Raising a lower bound a few Pauli strings at a time: one C–N σ bond and two lone pairs of the molecule C=C(F)N=N with its C2–N4 bond stretched to 2.25 Å

The molecule C₂H₃FN₂ (SMILES C=C(F)N=N, with its heavy atoms numbered from the left), with its C2–N4 bond stretched from 1.38 to 2.25 Å. We keep 6 electrons in 4 atom-centred combinations of RHF/6-31G orbitals, and freeze the other 32. They are 1 = sp(N4), 2 = sp(N5), 3 = sp(C2→N4), 4 = p(N4→C2).

With 3 up and 3 down electrons there are 16 determinants, which fit in 4 qubits. Qubits 1 and 2 say which orbital has no up electron, as 00, 10, 01 or 11 for orbitals 1 to 4, and qubits 3 and 4 say which has no down electron. In Pauli strings, with rounded coefficients in millihartree and without its constant or any very small terms, H is defined as the average of this sum and its image under the exchange of qubits 1 ↔ 3 and 2 ↔ 4:
−161 X1 − 97 Z1 − 83 X2 + 409 Z2 − 68 X1X2 + 128 X1Z2 + 2 Y1Y2 + 222 Z1X2 − 13 Z1Z2 + 2 X1X3 − 4 X1Z3 + 82 Z1Z3 + 6 X1Z4 − 115 Z1Z4 + 3 X2Z4 + 85 Z2Z4 + 7 X1X2X3 − 3 X1X2Z3 − 3 X1Z2X3 + 2 X1X2X4 + 27 X1X2Z4 − 6 Y1Y2X3 + 5 Z1Z2X3 + 4 Y1Y2Z3 − 2 Y1Y2X4 − 30 Y1Y2Z4 − 5 Z1X2Z3 + 34 Z1Z2Z3 + 5 Z1Z2X4 + 5 Z1Z2Z4 + 24 X1X2X3X4 − 47 Y1Y2X3X4 + 2 X1X2Z3X4 + 2 X1Z2X3Z4 − 4 X1Z2Z3Z4 + 24 Y1Y2Y3Y4 − 2 Y1Y2Z3X4 − 2 Z1X2Z3Z4 + 136 Z1Z2Z3Z4

E₀ is the lowest eigenvalue of this H. Its energy is linear in the moments, the expectation values of Pauli strings. As H is real, we can take the state to be real, so that strings with an odd number of Y's have moment zero. We also average the state over the exchange, so that a string and its image have the same moment. Minimizing ⟨H⟩ over all values of the moments that meet a chosen set of necessary conditions is a semidefinite program, and gives a lower bound (the moment or sum-of-squares hierarchy, or bootstrap).

The conditions that we impose are:
- Box bounds: every moment is within ±1.
- The square O†O has ⟨O†O⟩ ≥ 0 for every real combination O of the operators in a chosen basis, so that their moment matrix ⟨A†B⟩ is positive semidefinite. The basis can hold 1 and any string on one or two qubits, times i if it has an odd number of Y's. Products follow from X² = Y² = Z² = 1, XY = iZ, YZ = iX and ZX = iY. A moment enters the program when it first appears in H or in a condition, so a larger basis can bring new unknowns. So we test a candidate on the known part of its matrix, leaving out the operators whose products with it are new moments.

This H is small enough to diagonalize, so we do that first. To make a trial state, we take the main kets of the exact lowest state, and optimize and round their amplitudes. This trial state, which we don't normalize, gives an upper bound. Its kets give the qubits in order, with Z = 1 on 0 and Z = −1 on 1.
ψ = 100|1101⟩ + 100|0111⟩ + 64|1111⟩ + 50|0101⟩ + 35|0110⟩ + 35|1001⟩ + 27|1110⟩ + 27|1011⟩ + 8|0100⟩ + 8|0001⟩ − 7|0000⟩ + 6|1010⟩ − 3|1000⟩ − 3|1100⟩ − 3|0010⟩ − 3|0011⟩
Its energy is U ≈ −739.557. By the gap we mean U minus the lower bound, and by a gain or loss a rise or fall of the lower bound. We also use E₀ to judge our progress and decide when to stop.

We start with these operators in the basis:
Basis: 1
The bound is then −1861.

At each step we look for single operators or small groups that would rule out the current minimizer, and shortlist them, mainly by cheap estimates that use ψ. We try each candidate by solving again, and keep the one that raises the bound most per operator. Those that we show or work through are picked afterwards: the winner, and a sample that favours large gains and violations. Choices are made before rounding, and ties or very near ties are broken arbitrarily. Gains, losses and computed bounds follow from the rounded gaps, so a very small gain or loss shows as zero. Moments, matrix entries, weights and other diagnostics are each rounded from unrounded values, so they can disagree in the last digits, or show as zero when small. Numbers are computed in floating point unless they are called proved. Proved bounds are rounded outwards, and the windows between them come from the printed numbers. By the minimizer we mean the optimal moments, taken near their analytic centre if they aren't unique.

In tables, O combines the new operators, and perhaps some already in the basis, so that its square has a negative average at the minimizer.

Steps 1 to 6, showing only what we keep:
step | gap | add | O | ⟨O†O⟩ | in ψ | gain
1 | 1121 | Z2, Z1Z2, Z2Z4 | Z2 − Z1Z2 + Z2Z4 + 1 | −8.0 | 2.0 | 354
2 | 767 | Z1Z3 | Z1Z3 + 0.9 Z2 + 0.9 | −2.3 | 1.2 | 96
3 | 671 | iZ1Y2 | iZ1Y2 + 0.7 Z2 − 0.7 Z1Z2 | −1.0 | 1.1 | 158
4 | 513 | X1Z4 | X1Z4 − 0.9 iZ1Y2 + 0.9 Z2Z4 | −2.2 | 1.1 | 115
5 | 398 | iX1Y2 | iX1Y2 − Z1Z3 + 0.6 Z2Z4 − 0.8 | −1.8 | 1.4 | 81
6 | 317 | X1Z2 | X1Z2 − 0.9 Z2 − 0.7 iX1Y2 + 0.7 Z1Z3 | −1.4 | 0.57 | 89

The dual solution is a certificate: it writes ⟨H⟩ as the bound plus nonnegative terms, such as weighted squares. A term's slack is its value in ψ, so the slacks add up to the gap and show where the bound, or ψ, falls short. In a tight certificate, an operator's square can therefore have a large weight only if the operator nearly annihilates ψ. A certificate's split into squares isn't unique, so squares that we quote in different places can come from different splits.

Step 7. The gap is 228.4. We try 51 candidates, and show 9.
Terms with most slack, taking at most one from each block: 47(1 − ⟨Y1Y2X3X4⟩) has 41; the square of Z2 + 0.77 Z2Z4 − 0.49 Z1Z2 − 0.48 X1Z2 + … with weight 115 has 41; 24(1 + ⟨Y1Y2Y3Y4⟩) has 26.
The off-diagonal moments that lower the minimizer's energy most, relative to ψ, are ⟨Y1Y2X3X4⟩ = 1 (0.13 in ψ; coefficient −47 in ⟨H⟩, counting every term with this moment), ⟨X2⟩ = 0.68 (0.35 in ψ; coefficient −83 in ⟨H⟩) and ⟨Y1Y2Y3Y4⟩ = −1 (0.08 in ψ; coefficient 24 in ⟨H⟩).
add | O | ⟨O†O⟩ | in ψ | gain
X2 | X2 − Z1Z3 − 0.8 | −1.5 | 1.5 | 31.7
X3 | X3 − X1Z4 − 0.9 | −1.8 | 1.8 | 13.9
X4 | X4 + 0.8 Z2 − 0.8 Z1Z3 | −1.5 | 1.3 | 11.2
X1X3 | X1X3 − 0.9 Z2 + 0.7 X1Z2 − 0.7 iZ1Y2 | −2.8 | 1.5 | 15.6
iY1X3 | iY1X3 − 0.7 X1Z2 − 0.7 Z1Z2 | −0.82 | 3.2 | 7.9
Z1Z4 | Z2 + 0.8 Z1Z4 + 0.8 Z2Z4 | −1.1 | 0.85 | 22.4
Z2X3 | X1Z2 + Z2X3 − 0.9 Z2 | −2.1 | 1.6 | 17.7
X2Z4 | X2Z4 − 0.9 iZ1Y2 + 0.5 Z1Z2 + 0.7 | −1.5 | 1.7 | 8.2
Z3Z4 | Z3Z4 + 0.9 Z2 − 0.9 X1Z2 | −2.3 | 1.4 | 27.3
We keep X2. The new certificate has X2 in the square of Z2 + 0.47 iZ1Y2 − 0.27 X2 + 0.82 + …, with weight 150, and its cross terms with X2 supply −65 of the coefficient −83 of ⟨X2⟩ in ⟨H⟩.

Step 8. The gap is 196.7. We try 50 candidates, and show 7.
(a) The minimizer has ⟨X1Z2X3⟩ = 1 (−0.86 in ψ; coefficient −3 in ⟨H⟩), ⟨X1⟩ = 0.83, ⟨Z1X2⟩ = −0.33, ⟨X1Z4⟩ = −0.75 and ⟨Y1Y2X3⟩ = 1. For O = X1X3 − 0.9 Z2 + 0.7 X1Z2 − 0.6 iZ1Y2,
⟨O†O⟩ = 2.66 − 1.8⟨X1Z2X3⟩ + 1.4⟨X1Z4⟩ − 1.2⟨Y1Y2X3⟩ − 1.26⟨X1⟩ + 1.08⟨Z1X2⟩ = 2.66 − 1.80 − 1.05 − 1.20 − 1.05 − 0.36 = −2.80, against 1.5 in ψ.
Adding X1X3 would bring in the new moment ⟨Y1Y3⟩, and constrain ⟨X1X2X3⟩, ⟨X1Z2X3⟩, ⟨Y1Y2X3⟩, ⟨X1X3⟩ and ⟨X1Z2X3Z4⟩, whose box-bound terms have slack 9 + 6 + 4 + 4 + 4 = 27. It gains 21.0.
(b) The minimizer has ⟨Y1Y2⟩ = −1 (0.27 in ψ; coefficient 2 in ⟨H⟩) and ⟨X2Z4⟩ = −1 (−0.35 in ψ; coefficient 3 in ⟨H⟩). For O = X1X2 − 0.7 Z1Z2 + 0.7 X1Z4,
⟨O†O⟩ = 1.98 + 1.4⟨Y1Y2⟩ + 1.4⟨X2Z4⟩ = 1.98 − 1.40 − 1.40 = −0.82, against 1.9 in ψ.
Adding X1X2 would constrain ⟨Y1Y2⟩ and ⟨X2Z4⟩, whose box-bound terms have slack 3 + 2 = 5. It gains 4.4.
Gains from other candidates: iY3 → 3.9; Z1X2 → 3.8; Z2X3 → 19.8; iX2Y4 → 1.7; Z3Z4 → 20.1.
We keep X1X3. To see why X1X3 and X1Z4 go together, note that X1X3|1111⟩ = −X1Z4|1101⟩. These kets have amplitudes 64 and 100 in ψ, so they cancel in X1X3 + 0.64 X1Z4. Its square averages to 0.40 in ψ, against 1.0 for X1X3 alone. The new certificate has X1X3 in the square of X1X3 + 0.82 X1Z4 + 0.75 X2 + 0.66 X1Z2 + …, with weight 4.7, and its cross terms with X1X3 supply all of the coefficient 7 of ⟨X1X2X3⟩ in ⟨H⟩.

Step 9. The gap is 175.7. We try 50 candidates, and show 10.
(a) The minimizer has ⟨X1Z2Z3Z4⟩ = 1 (−0.05 in ψ; coefficient −4 in ⟨H⟩), ⟨Z1Z2Z4⟩ = −1 (−0.01 in ψ) and ⟨X1⟩ = 0.79. For O = Z3Z4 + 0.9 Z2 − 0.9 X1Z2,
⟨O†O⟩ = 2.62 + 1.8⟨Z1Z2Z4⟩ − 1.8⟨X1Z2Z3Z4⟩ − 1.62⟨X1⟩ = 2.62 − 1.80 − 1.80 − 1.28 = −2.26, against 1.4 in ψ.
Adding Z3Z4 would constrain ⟨Z1Z2Z4⟩, ⟨X1Z3⟩, ⟨X1Z2Z3Z4⟩ and ⟨Z1Z2X4⟩, whose box-bound terms have slack 5 + 5 + 4 + 4 = 18. It gains 22.6.
(b) The minimizer has ⟨Y1Y2⟩ = −1 (0.27 in ψ; coefficient 2 in ⟨H⟩) and ⟨Y1Y2X3⟩ = 0.51. For O = X1 + 0.9 iZ1Y2 − 0.8 X1X3,
⟨O†O⟩ = 2.45 + 1.8⟨Y1Y2⟩ − 1.6⟨X1⟩ − 1.44⟨Y1Y2X3⟩ = 2.45 − 1.80 − 1.26 − 0.73 = −1.34, against 1.2 in ψ.
Adding X1 would constrain ⟨Y1Y2⟩, whose box-bound term has slack 3. It gains 5.7.
Gains from other candidates: X3 → 9.1; Z4 → 7.2; iY1Z2 → 11.6; Z1X4 → 5.2; Z2X3 → 8.2; iY2Z4 → 2.9; X3X4 → 1.4; Y3Y4 → 4.3.
We keep Z3Z4. The new certificate has Z3Z4 in the square of Z2Z4 + 0.77 Z1Z3 − 0.55 Z3Z4 − 0.48 Z1Z2 + …, with weight 18.

Step 10. The gap is 153.1. We try 50 candidates, and show 14.
Terms with most slack: 47(1 − ⟨Y1Y2X3X4⟩) has 41; 24(1 + ⟨Y1Y2Y3Y4⟩) has 26.
(a) The minimizer has ⟨Y1Y2⟩ = −1 (0.27 in ψ; coefficient 2 in ⟨H⟩), ⟨X1⟩ = 0.81 and ⟨Y1Y2X3⟩ = 0.62. For O = X1 + 0.9 iZ1Y2 − 0.9 X1X3,
⟨O†O⟩ = 2.62 + 1.8⟨Y1Y2⟩ − 1.8⟨X1⟩ − 1.62⟨Y1Y2X3⟩ = 2.62 − 1.80 − 1.46 − 1.00 = −1.64, against 1.1 in ψ.
Adding X1 would constrain ⟨Z1Z2X3⟩ and ⟨Y1Y2⟩, whose box-bound terms have slack 5 + 3 = 8. It gains 9.8.
(b) The minimizer has ⟨Z1Z2X3⟩ = −1 (0.01 in ψ; coefficient 5 in ⟨H⟩) and ⟨X1X2X3⟩ = 0.31. For O = iY1Z2 + 0.8 X2 − 0.8 X1X3,
⟨O†O⟩ = 2.28 + 1.6⟨Y1Y2⟩ + 1.6⟨Z1Z2X3⟩ − 1.28⟨X1X2X3⟩ = 2.28 − 1.60 − 1.60 − 0.40 = −1.32, against 2.3 in ψ.
Adding iY1Z2 would bring in the new moment ⟨X1Z2Z3⟩, and constrain ⟨Z1Z2X3⟩ and ⟨Y1Y2⟩, whose box-bound terms have slack 5 + 3 = 8. It gains 15.8.
Gains from other candidates: X3 → 10.1; iY1X2 → 6.3; iY1X2 and Z2X4 → 12.4; iY1Z2 and X2X4 → 28.1; Z1X2 → 4.9; Z1X2, X1X4 and X2X3 → 30.2; X1Z3 → 3.1; Z1X3 → 5.0; X1X4 → 5.5; iY1Z4 → 10.1; X2X3 → 5.1; iY3Z4 → 7.6.
We keep iY1Z2. Note that iY1Z2|1111⟩ = Z1Z2|0111⟩. These kets have amplitudes 64 and 100 in ψ, so they cancel in iY1Z2 − 0.64 Z1Z2. Its square averages to 0.37 in ψ, against 1.0 for iY1Z2 alone. The new certificate has iY1Z2 in the square of iY1Z2 − 0.99 Z1Z2 − 0.59 iX1Y2 − 0.46 Z3Z4 + …, with weight 48, and its cross terms with iY1Z2 supply −96 of the coefficient −161 of ⟨X1⟩ in ⟨H⟩.

Step 11. The gap is 137.3. We try 50 candidates, and show 7.
Off the diagonal, the energy is lowered most by ⟨Y1Y2X3X4⟩ = 1 (0.13 in ψ; coefficient −47 in ⟨H⟩), ⟨Y1Y2Y3Y4⟩ = −1 (0.08 in ψ; coefficient 24 in ⟨H⟩) and ⟨X1X2X3X4⟩ = −1 (0.06 in ψ; coefficient 24 in ⟨H⟩).
add | O | ⟨O†O⟩ | in ψ | gain
iY4 | Z2Z4 + 0.8 iY4 + 0.6 Z2 | −0.57 | 0.41 | 1.9
X1X2, Y3Y4 | X1X2 + 0.6 X1Z4 − 0.6 Y3Y4 − 0.5 iX1Y2 | −1.2 | 0.54 | 39.8
Y1Y2 | iZ1Y2 − 0.8 X1Z4 + 0.7 Y1Y2 − 0.7 X1X3 − 0.7 Z2Z4 | −0.19 | 0.53 | 8.8
Z1X2, iY1X4, iY2X3 | iY1X4 + 0.6 iY1Z2 + 0.6 Z1X2 − 0.6 iY2X3 | −1.5 | 1.6 | 19.6
iZ1Y3 | Z1Z3 − 0.7 iZ1Y3 − 0.5 X1X3 + 0.4 Z2Z4 + 0.4 | −0.31 | 0.18 | 4.6
X1X4 | X1X4 + 0.6 X2 + 0.6 X1Z2 − 0.6 iZ1Y2 | −1.6 | 1.5 | 4.9
X2X4 | X2X4 − 0.7 iY1Z2 + 0.7 X1X3 | −0.81 | 1.8 | 12.3
We keep X1X2 and Y3Y4. Note that X1X2|1101⟩ = iX1Y2|1101⟩. So this ket of ψ is annihilated by X1X2 − iX1Y2. Its square averages to 0.28 in ψ, against 1.0 for X1X2 alone. The new certificate has X1X2 in the square of iX1Y2 − 0.98 X1X2 − 0.55 iY1Z2 + 0.32 Y3Y4 + …, with weight 76, and its cross terms with X1X2 supply all of the coefficient −47 of ⟨Y1Y2X3X4⟩ in ⟨H⟩.

Step 12. The gap is 97.5. We try 50 candidates, and show 10.
(a) The minimizer has ⟨X1X2X3X4⟩ = −1 (0.06 in ψ; coefficient 24 in ⟨H⟩) and ⟨Z2⟩ = −0.77. For O = X1X2 + 0.8 X3X4 − 0.6 iX1Y2,
⟨O†O⟩ = 2 + 1.6⟨X1X2X3X4⟩ + 1.2⟨Z2⟩ = 2.00 − 1.60 − 0.92 = −0.52, against 1.1 in ψ.
Adding X3X4 would bring in the new moment ⟨X1X2X3Z4⟩, and constrain ⟨X1X2X3X4⟩ and ⟨X1X2X4⟩, whose box-bound terms have slack 25 + 2 = 27. It gains 28.1.
(b) The minimizer has ⟨Y1Y2Y3Y4⟩ = −1 (0.08 in ψ; coefficient 24 in ⟨H⟩), ⟨X1⟩ = 0.75, ⟨Z1X2⟩ = −0.44 and ⟨Y1Y2X3Z4⟩ = −0.31. For O = Y1Y2 + 0.8 Y3Y4 + 0.5 X1Z2 + 0.5 iZ1Y2,
⟨O†O⟩ = 2.14 + 1.6⟨Y1Y2Y3Y4⟩ + ⟨Z1X2⟩ − ⟨X1⟩ + 0.8⟨Y1Y2X3Z4⟩ = 2.14 − 1.60 − 0.44 − 0.75 − 0.25 = −0.90, against 0.87 in ψ.
Adding Y1Y2 would constrain ⟨Y1Y2Y3Y4⟩, whose box-bound term has slack 26. It gains 33.6.
Gains from other candidates: Z1, Z1X2 and X3X4 → 44.0; Z1X2 → 6.0; iY1Z4 → 3.0; X2Z3 → 2.1; iZ2Y3 → 2.1; X2Z4 → 6.8; iY2X4 → 2.1; Z2X4 → 4.6.
We keep Y1Y2. Note that Y1Y2|1111⟩ = −iZ1Y2|0111⟩. These kets have amplitudes 64 and 100 in ψ, so they cancel in Y1Y2 + 0.64 iZ1Y2. Its square averages to 0.37 in ψ, against 1.0 for Y1Y2 alone. The new certificate has Y1Y2 in the square of X1Z4 − 0.83 iZ1Y2 − 0.81 Y1Y2 − 0.38 Y3Y4 + …, with weight 39, and its cross terms with Y1Y2 supply all of the coefficient 24 of ⟨Y1Y2Y3Y4⟩ in ⟨H⟩.

Step 13. The gap is 63.9. We try 50 candidates, and show 10.
(a) The minimizer has ⟨X1X2Z3⟩ = 1 (−0.01 in ψ; coefficient −3 in ⟨H⟩) and ⟨Z2⟩ = −0.80. For O = X1X2 − 0.8 Z3 − 0.6 iX1Y2,
⟨O†O⟩ = 2 − 1.6⟨X1X2Z3⟩ + 1.2⟨Z2⟩ = 2.00 − 1.60 − 0.96 = −0.56, against 1.0 in ψ.
Adding Z3 would bring in the new moment ⟨Z1X4⟩, and constrain ⟨X1X2Z3⟩, whose box-bound term has slack 3. It gains 5.4.
(b) The minimizer has ⟨X1X2X3X4⟩ = −1 (0.06 in ψ; coefficient 24 in ⟨H⟩), ⟨X1X2X4⟩ = −1 (0.04 in ψ; coefficient 2 in ⟨H⟩), ⟨X1⟩ = 0.76 and ⟨X1Z2⟩ = −0.72. For O = X3X4 + 0.8 X1X2 − 0.8 iX1Y2 + 0.7 X2,
⟨O†O⟩ = 2.77 + 1.6⟨X1X2X3X4⟩ + 1.4⟨X1X2X4⟩ + 1.28⟨Z2⟩ + 1.12⟨X1⟩ + 1.12⟨X1Z2⟩ = 2.77 − 1.60 − 1.40 − 1.02 + 0.85 − 0.81 = −1.21, against 1.9 in ψ.
Adding X3X4 would bring in the new moment ⟨X1X2X3Z4⟩, and constrain ⟨X1X2X3X4⟩ and ⟨X1X2X4⟩, whose box-bound terms have slack 25 + 2 = 27. It gains 28.2.
Gains from other candidates: iY2 → 3.0; X3 → 10.7; Z1X2 → 4.9; X2X3 → 4.0; iX2Y3 → 1.8; Z2Z3 → 7.7; X2Z4 → 4.8; Z3X4 → 5.0.
We keep X3X4.

Step 14. The gap is 35.7. We try 51 candidates, and show 8.
Terms with most slack: the square of X1X2 − 0.89 Z2 − 0.79 iZ1Y2 − 0.67 iX1Y2 + … with weight 52 has 10; 3.0(1 − ⟨X1X2Z3⟩) has 3.0.
Off the diagonal, the energy is lowered most by ⟨Y1Y2X3X4⟩ = 0.31 (0.13 in ψ; coefficient −47 in ⟨H⟩), ⟨Y1Y2Y3Y4⟩ = −0.12 (0.08 in ψ; coefficient 24 in ⟨H⟩), ⟨Y1Y2Z4⟩ = −0.11 (−0.23 in ψ; coefficient −30 in ⟨H⟩) and ⟨X1X2Z3⟩ = 1 (−0.01 in ψ; coefficient −3 in ⟨H⟩).
add | O | ⟨O†O⟩ | in ψ | gain
X1 | X1 − 0.7 X1X3 + 0.4 X3X4 − 0.8 | −0.29 | 0.67 | 3.7
X3 | X3 − X1X3 − 0.7 X1Z4 − 0.8 | −0.65 | 0.92 | 10.4
Z3 | Z3 − X1X2 + 0.6 iX1Y2 + 0.6 Z3Z4 | −1.2 | 0.68 | 5.7
Z1X2 | Z1X2 − 0.8 Y3Y4 − 0.8 Z3Z4 | −1.4 | 1.8 | 6.6
iX1Y3, X2X3 | X2X3 + 0.8 iX1Y3 − 0.6 X2 | −0.51 | 1.0 | 6.6
Z1Z4 | iY1Z2 − 0.8 Z1Z2 − 0.7 Z3Z4 − 0.5 Z1Z4 − 0.3 iX1Y2 − 0.2 X3X4 | −0.11 | 0.13 | 7.1
iZ2Y3 | Z1Z2 − 0.9 iY1Z2 + 0.9 Z3Z4 − 0.8 iZ2Y3 | −0.51 | 0.68 | 2.4
Z3X4 | Z3X4 − 0.8 Y1Y2 − 0.8 Z1Z2 | −1.4 | 1.8 | 5.0
We keep X3.

Step 15. The gap is 25.26. We try 47 candidates, and show 12.
(a) The minimizer has ⟨X1X2Z3⟩ = 1 (−0.01 in ψ; coefficient −3 in ⟨H⟩), ⟨X1Z2⟩ = −0.76, ⟨Y1Y2⟩ = 0.25 and ⟨Z1Z2Z3⟩ = 0.52. For O = Z1 − 0.8 X3X4 + 0.5 iY1Z2 − 0.5 Z3Z4,
⟨O†O⟩ = 2.14 − 1.6⟨X1X2Z3⟩ + ⟨X1Z2⟩ − ⟨Z1Z2Z3⟩ − 0.8⟨Y1Y2⟩ = 2.14 − 1.60 − 0.76 − 0.52 − 0.20 = −0.94, against 0.71 in ψ.
Adding Z1 gains 6.70.
(b) The minimizer has ⟨Y1Y2Z3X4⟩ = 1 (−0.06 in ψ; coefficient −2 in ⟨H⟩), ⟨Z1X2Z3Z4⟩ = 1 (0.08 in ψ; coefficient −2 in ⟨H⟩) and ⟨X1X2⟩ = 0.34. For O = Z1X2 − 0.8 Y3Y4 − 0.8 Z3Z4,
⟨O†O⟩ = 2.28 − 1.6⟨Y1Y2Z3X4⟩ − 1.6⟨Z1X2Z3Z4⟩ − 1.28⟨X1X2⟩ = 2.28 − 1.60 − 1.60 − 0.44 = −1.36, against 1.8 in ψ.
Adding Z1X2 would bring in the new moments ⟨Z1X4⟩ and ⟨Z1X2X3⟩. It gains 7.08.
Gains from other candidates: X1 → 1.65; X1 and X2Z3 → 6.31; X4 → 1.19; iY1X2 → 4.82; iZ1Y3 → 0.27; Z1Z4 → 3.71; Z2Z3 → 6.34; X2Z4 and iY3X4 → 6.16; iY3X4 → 3.80; Z3X4 → 4.67.
We keep Z1X2. Note that Z1X2|1101⟩ = iZ1Y2|1101⟩. So this ket of ψ is annihilated by Z1X2 − iZ1Y2. Its square averages to 0.28 in ψ, against 1.0 for Z1X2 alone. The new certificate has Z1X2 in the square of iX1Y2 − 0.8 X1X2 − 0.7 iY1Z2 + 0.53 iZ1Y2 − 0.52 Z1X2 + …, with weight 44.

Step 16. The gap is 18.18. We try 49 candidates, and show 12.
Terms with most slack: the square of X1X2 + 0.94 X1Z4 − 0.85 iX1Y2 + 0.79 Z2Z4 + … with weight 36 has 8.9; 3.0(1 − ⟨X1X2Z3⟩) has 3.0.
(a) The minimizer has ⟨X1X2Z3⟩ = 1 (−0.01 in ψ; coefficient −3 in ⟨H⟩) and ⟨Z2⟩ = −0.83. For O = Z1X2 − 0.8 iY1Z3 − 0.6 iZ1Y2,
⟨O†O⟩ = 2 − 1.6⟨X1X2Z3⟩ + 1.2⟨Z2⟩ = 2.00 − 1.60 − 1.00 = −0.60, against 1.0 in ψ.
Adding iY1Z3 would bring in the new moments ⟨X1Y2Y3⟩ and ⟨Y1X2Y3⟩. It gains 3.77.
(b) The minimizer has ⟨X1Z2⟩ = −0.74, ⟨Y1Y2⟩ = 0.26 and ⟨Z1Z2Z3⟩ = 0.52. For O = Z1 − 0.8 X3X4 + 0.5 iY1Z2 − 0.5 Z3Z4,
⟨O†O⟩ = 2.14 − 1.6⟨X1X2Z3⟩ + ⟨X1Z2⟩ − ⟨Z1Z2Z3⟩ − 0.8⟨Y1Y2⟩ = 2.14 − 1.60 − 0.74 − 0.52 − 0.21 = −0.93, against 0.71 in ψ.
Adding Z1 gains 5.68.
Gains from other candidates: Z3 → 4.77; iY1X3 and X1X4 → 3.11; Z1X3 → 1.01; iZ1Y3 and Z3X4 → 5.66; X2Z3 → 2.51; iY2Z3 → 2.93; Z2Z3 → 5.55; iX3Y4 → 0.17; X3Z4 → 0.51; iY3X4 → 4.19.
We keep Z1.

Step 17. The gap is 12.50. We try 48 candidates, and show 5.
Off the diagonal, the energy is lowered most by ⟨Y1Y2Y3Y4⟩ = −0.17 (0.08 in ψ; coefficient 24 in ⟨H⟩), ⟨Y1Y2X3X4⟩ = 0.23 (0.13 in ψ; coefficient −47 in ⟨H⟩), ⟨Z1X2⟩ = −0.377 (−0.355 in ψ; coefficient 222 in ⟨H⟩) and ⟨Y1Y2Z4⟩ = −0.16 (−0.23 in ψ; coefficient −30 in ⟨H⟩).
add | O | ⟨O†O⟩ | in ψ | gain
iY1 | (no short one found with round coefficients and a sizeable violation) | – | – | 2.09
iY1Z3 | iY1Z3 + 0.9 X3 − 0.8 Z1Z3 + 0.7 X1Z4 + 0.5 X1Z2 + 0.3 Z1X2 | −0.081 | 0.15 | 0.89
Z1X3, Z1Z4 | iX1Y2 − 0.9 X1X2 + 0.7 Z1X3 + 0.4 Z2Z4 + 0.3 Z1Z4 + 0.2 Y3Y4 | −0.042 | 0.079 | 3.69
X3Z4 | X3 + 0.9 X3Z4 − 0.6 X1X2 + 0.5 iX1Y2 + 0.5 Y3Y4 − 0.4 X3X4 | −0.051 | 0.10 | 0.80
iY3X4 | iY3X4 + Y3Y4 − 0.5 X3 + 0.5 Y1Y2 + 0.3 Z1X2 + 0.2 Z3Z4 | −0.056 | 0.19 | 1.65
We keep iY1.

Step 18. The gap is 10.41. We try 46 candidates, and show 7.
Terms with most slack: the square of X1X2 − 0.74 iX1Y2 − 0.73 Y1Y2 + 0.67 X1Z4 + … with weight 40 has 6.1.
add | O | ⟨O†O⟩ | in ψ | gain
X1, Z2X3 | Z2Z4 + 0.9 X1Z4 + 0.9 Z2X3 + 0.5 X1 + 0.5 X3 + 0.5 Z1Z3 | −0.059 | 0.16 | 2.93
iY2 | Z1Z2 + 0.8 iY2 − 0.6 X2 − 0.6 iY1Z2 + 0.4 Z3Z4 + 0.2 | −0.037 | 0.037 | 1.62
Z3, X2Z3, iY3X4 | Y3Y4 + 0.9 Z1X2 + 0.9 iY3X4 + 0.8 Y1Y2 + 0.5 X2Z3 − 0.4 Z3 | −0.26 | 0.38 | 4.21
Z4 | Z2 + Z4 + 0.9 Z2Z4 + 0.4 X1X3 + 0.8 | −0.030 | 0.071 | 1.69
iY1Z3 | iY1Z3 − Z1Z3 + 0.8 X1Z4 + 0.7 X3 + 0.5 X1X3 − 0.8 | −0.13 | 0.18 | 0.98
iY3X4 | iY3X4 + Y3Y4 + 0.7 Y1Y2 + 0.6 Z1X2 − 0.4 X3 | −0.12 | 0.35 | 1.37
Z3X4 | (no short one found with round coefficients and a sizeable violation) | – | – | 1.72
We keep Z3X4. The new certificate has Z3X4 in the square of Z2Z4 + 0.81 X1Z4 − 0.68 iY1Z2 − 0.37 Z3X4 + …, with weight 27.

Step 19. The gap is 8.69. We try 48 candidates, and show 8.
Off the diagonal, the energy is lowered most by ⟨Z1X2⟩ = −0.372 (−0.355 in ψ; coefficient 222 in ⟨H⟩), ⟨Y1Y2Y3Y4⟩ = −0.08 (0.08 in ψ; coefficient 24 in ⟨H⟩) and ⟨Y1Y2X3X4⟩ = 0.20 (0.13 in ψ; coefficient −47 in ⟨H⟩).
add | O | ⟨O†O⟩ | in ψ | gain
iY2 | Z1Z2 + 0.8 iY2 − 0.6 iY1Z2 − 0.5 X2 + 0.4 Z3Z4 − 0.2 Z3X4 | −0.045 | 0.067 | 1.70
Y1Y3 | X1X3 − Y1Y3 − Z1Z3 − 1 | −0.33 | 0.28 | 0.31
iY1Z3 | iY1Z3 − Z1Z3 + 0.8 X1Z4 + 0.7 X3 + 0.5 X1X3 − 0.8 | −0.28 | 0.18 | 1.41
Z1X4 | Z3X4 − 0.9 X3 − 0.9 X1Z2 + 0.6 X2 + 0.6 Z1X4 + 0.4 Y3Y4 | −0.17 | 0.20 | 0.50
X2Z3 | (no short one found with round coefficients and a sizeable violation) | – | – | 1.83
Z2X3 | X3 + Z2X3 + Z2Z4 + 0.9 X1Z4 + 0.5 Z1Z3 − 0.3 Y1Y2 | −0.069 | 0.15 | 1.24
iZ2Y3 | Z1Z2 − 0.8 iY1Z2 + 0.7 Z3Z4 − 0.4 iZ2Y3 + 0.3 iX1Y2 − 0.2 Z3X4 | −0.042 | 0.18 | 0.53
iZ3Y4 | Z3X4 − 0.8 iZ3Y4 − 0.7 X1Z2 − 0.5 X3 + 0.4 X2 + 0.2 Z3Z4 | −0.061 | 0.10 | 1.01
We keep X2Z3.

With 22 operators added, the bound is −746.42 and the gap is 6.86. We stop here to keep the program small.

Putting every allowed operator into the basis would leave a gap of 0.036.

The sum-of-squares certificate for the conditions that we chose, rounded to rational numbers and verified in exact arithmetic, proves E₀ ≥ −746.42. These are some of its main squares:
weight | operator | slack
115 | X1X2 − 0.8 iX1Y2 − 0.6 iY1 − 0.54 iZ1Y2 + … | 2.0
56 | Z2Z4 + 0.69 Z1Z3 + 0.63 X1Z4 + 0.69 + … | 2.2
49 | iY1Z2 − 0.84 Z1Z2 + 0.53 Y1Y2 − 0.46 Z3Z4 + … | 1.6
27 | Z2 + 0.66 iZ1Y2 − 0.44 X3 + 0.87 + … | 0.6
4.9 | X1Z2 + 0.95 Z1X2 + 0.7 Z1Z3 + 1.79 + … | 0.4
0.29 | Z1 + 0.78 Z1Z2 + 0.77 X2 − 0.55 + … | 0.03

With the trial state, we have proved −746.42 ≤ E₀ ≤ −739.55, a window of 6.87. Our earlier diagonalization gave E₀ ≈ −739.59, so the lower bound is off by 6.83 and the upper by 0.04.